Two bosons and an impurity in a one-dimensional trap

Two identical bosons A of mass 1 and an atom B of mass 6 move on a continuous line, each in a harmonic trap with ħ = ω = 1. Pairs repel by gδ(x − x′), with g(AA) = 0.5 and g(AB) = 5. E is the second level of odd parity of the internal motion, without the centre of mass's ½.

Bounds are rounded outwards (lower ones down, upper ones up). Gaps come from the printed numbers.

In mass-scaled coordinates this is a plane oscillator, where a pair of reduced mass μ makes a δ line of strength γ = g√μ: 0.5√(1/2) = 0.35355 for AA and 5√(6/7) = 4.6291 for AB. Each ordering fills a wedge of angle φ, with cos²φ = (1/2) × (6/7)/1² = 3/7 (49.107°) for AAB and cos²φ = (6/7) × (6/7)/6² = 1/49 (81.787°) for ABA. Free levels are 2, 4, 4, 6, 6, 6, 8, 8, …, and hard cores on all three pairs give 1 + 360°/81.787° in ABA, so 4 ≤ E ≤ 5.402.

In the free states with (3, 0) and (1, 2) quanta along and across AA, √π V = 0.35355 × [[1, 0], [0, 1/2]] + 2 × 4.6291 × [[99/343, 0.0303], [0.0303, 0.5292]] ≈ [[3.026, 0.281], [0.281, 5.076]], with eigenvalues 2.988 and 5.114, so first order estimates 4 + 2.988/√π = 5.686, beyond even the hard-core value.

Weinstein weakens each line by letting it act on only n Hermite modes. With G their free resolvent, each negative eigenvalue of 1/γ + G(ε) is a level lifted above ε. Take ε = 4.07 and the mode x exp(−x²/2), which leaves 2.57 for the motion across. On one line G = Γ(−1.035)/2Γ(−0.535) = −3.9605. Between lines whose directions differ by θ, √π G = Σⱼ C(2j, j) 4⁻ʲ cos²ʲ⁻¹θ (cos²θ − 2j sin²θ)/(2j + 2 − ε):
AA and AB, θ = 49.107°: √(3/7) × [−1/2.07 + (5/14)/0.07 − (117/392)/1.93 − (135/784)/3.93 − 0.0892/5.93 + …], so the whole series gives G = 1.6238
AB and the other AB, θ = 180° − 81.787°: −√(1/49) × [−1/2.07 + (95/98)/0.07 − (573/19208)/1.93 − 0.000762/3.93 − 1.82×10⁻⁵/5.93 + …], so G = −1.0760.
On AA and the normalized sum of the AB modes (whose coupling to AA gains √2), 1/γ + G = [[2.8284 − 3.9605, 2.2964], [2.2964, 0.2160 − 3.9605 − 1.0760]], with eigenvalues −5.92 and −0.031. Of three free levels under 4.07, one can stay, so E ≥ 4.07. At 4.12, [[0.558, 1.189], [1.189, −2.667]] lifts one of three, too few.

Rayleigh–Ritz with polynomials in each wedge's polar coordinates gives upper bounds. Gaps are relative to the shift from 4, about 0.825.
n | trial functions | lower | upper | gap | time
1 | hard cores | 4.07 | 5.41 | 162% | 40 ms
2 | hard cores | 4.80 | 5.41 | 74% | 50 ms
4 | 40 | 4.82424 | 4.82516 | 0.11% | 50 ms
8 | 84 | 4.82503 | 4.82515 | 0.015% | 70 ms
16 | 180 | 4.825123 | 4.825140 | 0.0021% | 0.15 s
32 | 288 | 4.8251371 | 4.8251399 | 0.00034% | 0.51 s
So 4.8251371 ≤ E ≤ 4.8251399. Eight modes give 4.601 without AA (whose trial ⟨V⟩ is 0.199) and 4.097 without AB (whose trial ⟨V⟩ is 0.201).

The same methods enclose the other low levels of this symmetry.
level | free | bounds (lower at n = 8) | all cores hard
lowest | 2 | [2.892868, 2.892899] | 1 + 180°/49.107° ≈ 4.665 in AAB
third | 4 | [5.066093, 5.066096] | 3 + 180°/49.107° ≈ 6.665 in AAB
fourth | 6 | [6.424004, 6.424006] | 3 + 360°/81.787° ≈ 7.402 in ABA
fifth | 6 | [6.77554, 6.77579] | 1 + 360°/49.107° ≈ 8.331 in AAB
sixth | 6 | [7.034080, 7.034089] | 5 + 180°/49.107° ≈ 8.665 in AAB

Scaling all couplings:
g(AA), g(AB) | lower at n = 16 | upper
0.05, 0.5 | 4.1565071 | 4.1565073
0.25, 2.5 | 4.5635982 | 4.5636035
1, 10 | 5.121234 | 5.121267
5, 50 | 5.3673450 | 5.3673452